Weighted cluster bounds for the Hubbard model on a two-dimensional net with four-rings and two sites per cell at n = 1

Spin-½ electrons move on an infinite two-dimensional lattice with sites A and B in each cell. Each cell's bonds, with the far end's cell offset in brackets, are of two types:
  α: A–B, A–B(0,1)
  β: B–B(1,0), B–B(1,1)
Coordination numbers are 2 for A, and 6 for B.

  H = −Σ_bonds t T_ij + Σ_sites (U/2) q_i²,

with T_ij = Σ_σ (c†_iσ c_jσ + h.c.) and q_i = n_i − 1. Here t = 1 and U = 16. There is n = 1 electron per site, and e is the ground-state energy per site. How well do clusters of 2 to 8 sites, and stars, bound e from below?

Bounds are rounded outwards (lower ones down, upper ones up), and levels are rounded down unless marked “about”. Unless stated otherwise, gaps and percentages come from the printed numbers.

Single bonds. Sharing each site's terms equally among its bonds writes H as a sum of two-site operators h.
  α, 2 per cell (1 = A, 2 = B): h = −T_12 + 4 q_1² + (4/3) q_2². Its covalent and even ionic singlets form [[0, −2], [−2, 16/3]]. With N = 0 to 4 electrons the lowest levels are 16/3, 1, −2/3, 1 and 16/3.
  β, 2 per cell (1 = B, 2 = B): h = −T_12 + (4/3)(q_1² + q_2²). Its covalent and even ionic singlets form [[0, −2], [−2, 8/3]]. The levels are 8/3, 1/3, 4/3 − (2/3)√13 ≥ −1.0704, 1/3 and 8/3.
The minima add, so e ≥ [2 × (−0.6667) + 2 × (−1.0704)]/2 = −1.7371.

Stars. Give each site its own terms and half of each of its bonds. Its neighbours then enter through a single orbital 2, with hopping ½√(Σt²).
  A: Σt² = 2 × 1², so h = −√0.5 T_12 + 8 q_1², with lowest levels 8, 4 − 0.5√66 ≥ −0.0621, 4 − 3√2 ≥ −0.2427, 4 − 0.5√66 ≥ −0.0621 and 8 for N = 0 to 4.
  B: Σt² = 6 × 1², so h = −√1.5 T_12 + 8 q_1², with lowest levels 8, 4 − 0.5√70 ≥ −0.1834, 4 − √22 ≥ −0.6905, 4 − 0.5√70 ≥ −0.1834 and 8 for N = 0 to 4.
So e ≥ [−0.2427 − 0.6905]/2 = −0.4666.

Upper bounds come from trial states. Uncorrelated sites, filled at random so as to minimize just the on-site terms, have energy 0. A Hartree–Fock state in a doubled cell (local spins up to 0.49, hardly any net spin) gives e ≤ −0.2435. Separate strips holding 5/6 of the bonds, in matrix-product states of bond dimension 120, give e ≤ −0.2390. A gap is the distance from a lower bound to −0.2435, relative to the energy 0.2435 gained over the uncorrelated sites.

Anderson's clusters. Averaging a ground state over the lattice's symmetries keeps its energy and gives equivalent terms equal means. So if a cluster operator h has the same total coefficient, for each type of term, as one cell of H, then 2e = ⟨h⟩, which is at least the lowest level λ of h over all sectors of particle number and Sᶻ. Particle–hole symmetry makes a chemical potential unnecessary. A cluster's means refer to the lowest state of h, or to a mixture if there are several. The table gives the lower bound on e when each total is shared equally, and when the shares are optimized. Sites are named by position, so B10 is site B of cell (1,0).
row | sites | shape | bonds | largest sector | equal weights | optimized | gap | seconds
(a) | A00 B00 B11 | path | 1α 1β | 9 | −1.0792 | −1.0226 | 320% | <0.1
(b) | A00 B00 B01 B11 | 4-ring | 2α 2β | 36 | −0.7147 | −0.6602 | 171% | <0.1
(c) | B00 A10 B10 B11 B21 | three 4-rings | 2α 4β | 100 | −0.5350 | −0.5134 | 111% | <0.1
(d) | A00 B00 B01 A10 B10 B11 | two 4-rings | 4α 3β | 400 | −0.6132 | −0.5362 | 120% | 0.2
(e) | A00 B00 B01 A10 B10 B11 B21 | four 4-rings | 4α 5β | 1225 | −0.5037 | −0.4412 | 81% | 2
(f) | B00 A10 B10 B11 A20 B20 B21 B31 | six 4-rings | 4α 7β | 4900 | −0.4834 | −0.4211 | 73% | 11
(g) | B00 B01 A10 B10 A11 B11 B21 B22 | three 4-rings, three dangling sites | 3α 6β | 4900 | −0.5532 | −0.3542 | 45% | 6
With equal weights (d) and (g) each lose to some smaller cluster. Optimized, (e) with 7 sites beats every equal-weight row. At equal size, optimized (g) beats (f) despite having fewer bonds.

Number the sites as listed, from 1. Row (a) has bonds α 12, β 23. Its optimized weights round to
  h = −2 T_12 − 2 T_23 + 8 q_1² + 8.71 q_2² − 0.71 q_3².
With 0, 1, 2, … electrons the lowest levels are about 16.00, 5.40, −2.044, −2.045, −2.044, 5.40, 16.00. The proved minimum gives e ≥ −2.0452/2 = −1.0226.

Row (b) has bonds α 12 13, β 24 34. Its optimized weights round to
  h = −2(T_12 + T_13)/2 − 2(T_24 + T_34)/2 + 8 q_1² + 8 q_4².
The levels are about 16.00, 7.53, −0.51, −1.320, −1.320, −1.320, −0.51, 7.53, 16.00. The proved minimum gives e ≥ −1.3203/2 ≥ −0.6602.

Row (c) has bonds α 23 24, β 13 14 35 45. Its optimized weights round to
  h = −2(T_23 + T_24)/2 − 2(T_13 + T_14 + T_35 + T_45)/4 + 8 q_2² + 1.01(q_1² + q_5²)/2 + 6.99(q_3² + q_4²)/2.
The levels are about 16.00, 7.58, 3.37, 0.22, −0.62, −1.027, −0.62, 0.22, 3.37, 7.58, 16.00. The proved minimum gives e ≥ −1.0268/2 = −0.5134.

Row (g) has bonds α 34 36 56, β 14 16 26 47 67 68. In its certificate, h is the sum over rows of the coefficient times the average of the operators.
operators | equal share | mean at equal shares (uncertified) | optimized coefficient, rounded
T_ij on α bonds, total −2:
  T_34 | 1/3 | 0.67 | −0.4
  T_36 | 1/3 | 0.45 | −1.02
  T_56 | 1/3 | 0.63 | −0.58
T_ij on β bonds, total −2:
  T_14, T_47 | 1/3 | 0.45 | −0.11
  T_16, T_67 | 1/3 | 0.37 | −1.01
  T_26, T_68 | 1/3 | 0.45 | −0.88
q_i² on A, total 8:
  q_3² | 1/2 | 0.06 | 6.71
  q_5² | 1/2 | 0.04 | 1.29
q_i² on B, total 8:
  q_1², q_7² | 1/3 | 0.04 | 0.45
  q_2², q_8² | 1/3 | 0.03 | 0.16
  q_4² | 1/6 | 0.09 | 0.12
  q_6² | 1/6 | 0.14 | 7.27
The levels are about 16.00, 7.84, 1.52, 0.21, −0.15, −0.35, −0.52, −0.64, −0.708, −0.64, −0.52, −0.35, −0.15, 0.21, 1.52, 7.84, 16.00. The proved minimum gives e ≥ −0.7085/2 ≥ −0.3543. A separate certificate, not shown, has less rounded coefficients, and its own minimum over all particle numbers gives −0.3542. Equal weights let ⟨T_34⟩ exceed ⟨T_36⟩ by 0.22, and the optimum brings both to about 0.34.

Reweighting (g) gains 0.1990, or 64% of its gap at equal weights. By the unrounded bounds of separate runs, reweighting only q_i² gives 73% of that gain and only T_ij gives 3%.

The gap 0.1107 of (g) splits among the terms of H by the difference of their uncertified means:
term | coefficient per site | mean in the bound | in the best trial state | part of the gap
T_ij on α bonds | −1 | 0.3386 | 0.2410 | 0.098
T_ij on β bonds | −1 | 0.3778 | 0.2339 | 0.144
q_i² on A | 4 | 0.0231 | 0.0149 | −0.033
q_i² on B | 4 | 0.0675 | 0.0429 | −0.098

Result: −0.3542 ≤ e ≤ −0.2435, a gap of 45%. The lower bound comes from the separate certificate for row (g).